Cutting a C₂₄H₁₈ hydrocarbon with four hexagons into fragments: lower bounds in the Hubbard model

The molecule is C₂₄H₁₈, with the SMILES C(=C(c1ccccc1)c1cccc2ccccc12)c1ccccc1. Its 24 carbons, numbered in that order, have one π orbital each, and the 27 bonds are 1–2–…–8, 9–10–…–18, 19–20–21–22–23–24, 1–19, 2–9, 3–8, 9–18, 13–18 and 19–24. The Hamiltonian is H = −t Σ hᵢⱼ + U Σ nᵢ↑nᵢ↓, where hᵢⱼ = Σσ (c†ᵢσ cⱼσ + h.c.) hops along a bond. Here t = 1 and U = 8, so energies are in units of t.

We bound E₀, the lowest energy of this finite lattice model with 24 π electrons, using interacting pieces of at most six atoms.

Bounds are rounded outwards (lower ones down, upper ones up). Gaps and percentages come from the printed numbers.

From above, the best determinant found, which breaks spin symmetry with |n↑ − n↓| up to 0.94, gives −6.613 and a matrix-product state of bond dimension 300 gives E₀ ≤ −8.663, with a hopping energy of −16.6. For a lower bound, put xᵢ = nᵢ − 1 and qᵢ = xᵢ²/2. Since Σxᵢ = 0, the on-site terms equal 8Σqᵢ. If H is cut into pieces, E₀ is at least the sum of their lowest eigenvalues, each taken over all electron numbers N and spins S (Anderson's bound).

Start with the stars (an atom and its neighbours). Each term is shared equally among those of the 24 pieces that contain it. Like pieces share a row.

piece | how many | N, S | energy ≥
−(1/2)(h₁₂ + h₂₃ + h₂₉) + (8/3)q₁ + 2(q₂ + q₃ + q₉) | 3 | 4, 1 | −0.7844
−(1/2)(h₁₂ + h₁,₁₉) + (8/3)q₁ + 2(q₂ + q₁₉) | 1 | 3, 1/2 | −0.5567
−(1/2)(h₁,₁₉ + h₁₉,₂₀ + h₁₉,₂₄) + (8/3)(q₁ + q₂₀ + q₂₄) + 2q₁₉ | 1 | 4, 1 | −0.7241
−(1/2)(h₂₃ + h₃₄ + h₃₈) + 2(q₂ + q₃) + (8/3)(q₄ + q₈) | 2 | 4, 1 | −0.7546
−(1/2)(h₃₄ + h₄₅) + 2q₃ + (8/3)(q₄ + q₅) | 8 | 3, 1/2 | −0.5282
−(1/2)(h₄₅ + h₅₆) + (8/3)(q₄ + q₅ + q₆) | 9 | 3, 1/2 | −0.4988

So E₀ ≥ −3×0.7844 − 0.5567 − 0.7241 − 2×0.7546 − 8×0.5282 − 9×0.4988 = −13.8580. The pieces' ground states disagree: ⟨h₉,₁₀⟩ is 0.78 in {2, 9, 10, 18} but 1.03 in {9, 10, 11} (the symmetry-averaged trial state has 0.66), and ⟨q₂⟩ is 0.049 in {1, 2, 19} but 0.115 in {1, 2, 3, 9} (the trial state has 0.047). Moving a little of a term to the piece where it contributes the higher energy raises the sum.

The next table tunes the shares, then adds a free-electron piece that spans the whole graph (its minimum is −Σ|one-electron levels|), and then lets overlapping pieces trade terms Sᵢ·Sⱼ, xᵢxⱼ and longer hops that cancel in the sum. A linking piece is a bond that those rings miss, with its neighbours if that makes at most six.

pieces | how many | atoms in each | equal | tuned | free piece | trades | gap/hopping energy | seconds
bonds | 27 | 2 | −24.42 | −24.25 | −22.09 | −22.09 | 81% | 6.3
stars | 24 | 3–4 | −13.86 | −11.00 | −11.00 | −10.83 | 13% | 12
connected triples | 36 | 3 | −15.00 | −12.52 | −12.52 | −12.49 | 23% | 15
hexagons with linking pieces | 8 | 5–6 | −11.18 | −9.86 | −9.86 | −9.72 | 6.4% | 61
connected sets of four | 55 | 4 | −14.50 | −10.36 | −10.36 | −10.04 | 8.3% | 97
bonds with all their neighbours | 27 | 4–6 | −13.12 | −9.97 | −9.97 | −9.69 | 6.2% | 74

For the bonds with all their neighbours, the three steps remove 71%, 0% and 6% of the equal shares' gap.

Here is a whole certificate on the hexagons with linking pieces, with the shares from the column “tuned” rounded. One piece is left with no terms. A piece's slack is its mean in the trial state less its bound.

piece | copies | N, S | energy ≥ | slack
−0.3h₁₂ − 0.8h₂₃ − 0.2h₂₉ − 0.5(h₃₄ + h₃₈) + 0.5q₁ + 4.3q₂ + 8.4q₃ + 0.7(q₄ + q₈) | 1 | 6, 0 | −0.735 | 0.145
−0.3h₁₂ − 0.2h₂₃ − 0.8h₂₉ − 0.5h₉,₁₀ − 0.9h₉,₁₈ + 0.5q₁ + 3.9q₂ + 8.3q₉ + 0.3q₁₀ + 1.9q₁₈ | 1 | 6, 0 | −1.061 | 0.292
−0.4h₁₂ − h₁,₁₉ − 0.6(h₁₉,₂₀ + h₁₉,₂₄) + 7q₁ − 0.2q₂ + 8.4q₁₉ + 0.9(q₂₀ + q₂₄) | 1 | 5, 1/2 | −0.914 | 0.148
−0.5(h₃₄ + h₃₈) − (h₄₅ + h₅₆ + h₆₇ + h₇₈) − 0.4q₃ + 7.3(q₄ + q₈) + 8(q₅ + q₆ + q₇) | 1 | 6, 0 | −1.802 | 0.043
−0.5h₉,₁₀ − 0.1h₉,₁₈ − (h₁₀,₁₁ + h₁₁,₁₂ + h₁₂,₁₃) − 0.4h₁₃,₁₈ − 0.3q₉ + 7.7q₁₀ + 8(q₁₁ + q₁₂) + 3.9q₁₃ + 2q₁₈ | 1 | 5, 1/2 or 7, 1/2 | −1.551 | 0.261
−(h₁₃,₁₄ + h₁₄,₁₅ + h₁₅,₁₆ + h₁₆,₁₇ + h₁₇,₁₈) − 0.6h₁₃,₁₈ + 4.1(q₁₃ + q₁₈) + 8(q₁₄ + q₁₅ + q₁₆ + q₁₇) | 1 | 6, 0 | −2.171 | 0.329
−0.4(h₁₉,₂₀ + h₁₉,₂₄) − (h₂₀,₂₁ + h₂₁,₂₂ + h₂₂,₂₃ + h₂₃,₂₄) − 0.4q₁₉ + 7.1(q₂₀ + q₂₄) + 8(q₂₁ + q₂₂ + q₂₃) | 1 | 5, 1/2 or 7, 1/2 | −1.714 | 0.067

So E₀ ≥ −0.735 − 1.061 − 0.914 − 1.802 − 1.551 − 2.171 − 1.714 = −9.948. The slacks add up to 1.285, which is this certificate's gap, and 26% of that lies in the piece on {13, 14, 15, 16, 17, 18}. The best entry in the table of all the cuts gives −9.69 ≤ E₀ ≤ −8.663.